Testing a local energy checked on a grid for a Hulthén potential with exponential terms

(a) A particle in three dimensions has H = −∇² + V with V = −4/(e^r − 1) − 2e^(−r) (ħ²/2m = 1). E₀ is its lowest energy. The ground state has no node, so work among s states. On u = rψ, with u(0) = 0, H acts as −u″ + Vu. Put z = 1 − e^(−r) ∈ (0, 1), so that z′ = 1 − z and V = −4/z + 2 + 2z. Let C be the least value of Hξ/ξ at z = 1/4, 1/2 and 3/4, where ξ > 0 stands for u and has −ξ′/ξ = 3 − 4/(3z). Prove or refute the claim E₀ ≥ C.
(b) As in (a), with V = −6/(e^r − 1) − 2e^(−r) (which becomes −6/z + 4 + 2z) and −ξ′/ξ = 4 − 3/(2z).
(c) As in (a), with V = −10/(e^r − 1) − 2e^(−r) (which becomes −10/z + 8 + 2z) and −ξ′/ξ = 17/3 − 2/z.

Bounds are rounded outwards (lower ones down, upper ones up), and in the proof C is rounded towards E₀. Gaps and percentages come from the rounded numbers as printed.

(a) The local energy is −4/z + 2 + 2z + (4/(3z²) − 4/(3z)) − (16/(9z²) − 8/z + 9) = −4/(9z²) + 8/(3z) − 7 + 2z, with the values
  z = 1/4: −64/9 + 32/3 − 7 + 1/2 = −53/18
  z = 1/2: −16/9 + 16/3 − 7 + 1 = −22/9
  z = 3/4: −64/81 + 32/9 − 7 + 3/2 = −443/162
so C = −53/18 > −2.945. But at z = 1/6 it is −16 + 16 − 7 + 1/3 = −20/3, which is lower, so Barta's inequality with ξ does not give C.

The state u = z e^(−ar) has ⟨zⁿ⁺¹⟩/⟨zⁿ⟩ = (n + 3)/(2a + n + 3), and kinetic energy a(a + 1). So ⟨H⟩ = a(a + 1) − 4(a + 1) + 2 + 6/(2a + 3), which has a minimum near a = 1.65, and a = 3/2 gives E₀ ≤ 15/4 − 10 + 2 + 1 = −13/4 = −3.25. That is less than C, so the claim is false.

A valid lower bound. For real W(r), integrating ‖u′ + Wu‖² by parts gives H = A†A + U, with A = d/dr + W and U = V + W′ − W² (it is enough to treat u that vanish near r = 0). As A†A ≥ 0, E₀ ≥ inf U, and a number lies under U if the difference can be written with no negative term. With W = a/z + b, U = −(a² + a)/z² + (−2ab + a − 4)/z + 2 − b² + 2z, and inf U is largest near a = −1.00 and b = 2.64. For W = 8/3 − 1/z,
  W′ = 1/z² − 1/z and W² = 1/z² − 16/(3z) + 64/9
  U = 1/(3z) − 46/9 + 2z
  z(U + 7/2) = 1/3 − 29z/18 + 2z² = 2(z − 29/72)² + 23/2592 ≥ 0
so E₀ ≥ −7/2 = −3.5.

So −3.500 ≤ E₀ ≤ −3.250, a gap of 7.6% of the binding energy. Numerically (uncertified) E₀ ≈ −3.2784. On the same scale the lower bound misses it by 6.8%, and the upper by 0.87%. C ≈ −2.9444 lies above the numerical E₀ by 10% of that scale.

(b) The local energy is −6/z + 4 + 2z + (3/(2z²) − 3/(2z)) − (9/(4z²) − 12/z + 16) = −3/(4z²) + 9/(2z) − 12 + 2z, with the values
  z = 1/4: −12 + 18 − 12 + 1/2 = −11/2
  z = 1/2: −3 + 9 − 12 + 1 = −5
  z = 3/4: −4/3 + 6 − 12 + 3/2 = −35/6
so C = −35/6 > −5.834. But at z = 1/6 it is −27 + 27 − 12 + 1/3 = −35/3, which is lower, so Barta's inequality with ξ does not give C.

The state u = z e^(−ar) has ⟨zⁿ⁺¹⟩/⟨zⁿ⟩ = (n + 3)/(2a + n + 3), and kinetic energy a(a + 1). So ⟨H⟩ = a(a + 1) − 6(a + 1) + 4 + 6/(2a + 3), which has a minimum near a = 2.59, and a = 5/2 gives E₀ ≤ 35/4 − 21 + 4 + 3/4 = −15/2 = −7.5. That is less than C, so the claim is false.

A valid lower bound. With W = a/z + b, U = −(a² + a)/z² + (−2ab + a − 6)/z + 4 − b² + 2z, and inf U is largest near a = −1.00 and b = 3.58. For W = 18/5 − 1/z,
  W′ = 1/z² − 1/z and W² = 1/z² − 36/(5z) + 324/25
  U = 1/(5z) − 224/25 + 2z
  z(U + 77/10) = 1/5 − 63z/50 + 2z² = 2(z − 63/200)² + 31/20000 ≥ 0
so E₀ ≥ −77/10 = −7.7.

So −7.700 ≤ E₀ ≤ −7.500, a gap of 2.7% of the binding energy. Numerically (uncertified) E₀ ≈ −7.5099. On the same scale the lower bound misses it by 2.5%, and the upper by 0.13%. C ≈ −5.8333 lies above the numerical E₀ by 22% of that scale.

(c) The local energy is −10/z + 8 + 2z + (2/z² − 2/z) − (4/z² − 68/(3z) + 289/9) = −2/z² + 32/(3z) − 217/9 + 2z, with the values
  z = 1/4: −32 + 128/3 − 217/9 + 1/2 = −233/18
  z = 1/2: −8 + 64/3 − 217/9 + 1 = −88/9
  z = 3/4: −32/9 + 128/9 − 217/9 + 3/2 = −215/18
so C = −233/18 > −12.95. But at z = 1/6 it is −72 + 64 − 217/9 + 1/3 = −286/9, which is lower, so Barta's inequality with ξ does not give C.

The state u = z e^(−ar) has ⟨zⁿ⁺¹⟩/⟨zⁿ⟩ = (n + 3)/(2a + n + 3), and kinetic energy a(a + 1). So ⟨H⟩ = a(a + 1) − 10(a + 1) + 8 + 6/(2a + 3), which has a minimum near a = 4.54, and a = 5 gives E₀ ≤ 30 − 60 + 8 + 6/13 = −280/13 < −21.53. That is less than C, so the claim is false.

A valid lower bound. With W = a/z + b, U = −(a² + a)/z² + (−2ab + a − 10)/z + 8 − b² + 2z, and inf U is largest near a = −1.00 and b = 5.53. For W = 83/15 − 1/z,
  W′ = 1/z² − 1/z and W² = 1/z² − 166/(15z) + 6889/225
  U = 1/(15z) − 5089/225 + 2z
  z(U + 2189/100) = 1/15 − 131z/180 + 2z² = 2(z − 131/720)² + 119/259200 ≥ 0
so E₀ ≥ −2189/100 = −21.89.

So −21.89 ≤ E₀ ≤ −21.53, a gap of 1.7% of the binding energy. Numerically (uncertified) E₀ ≈ −21.752. On the same scale the lower bound misses it by 0.63%, and the upper by 1.0%. C ≈ −12.944 lies above the numerical E₀ by 40% of that scale.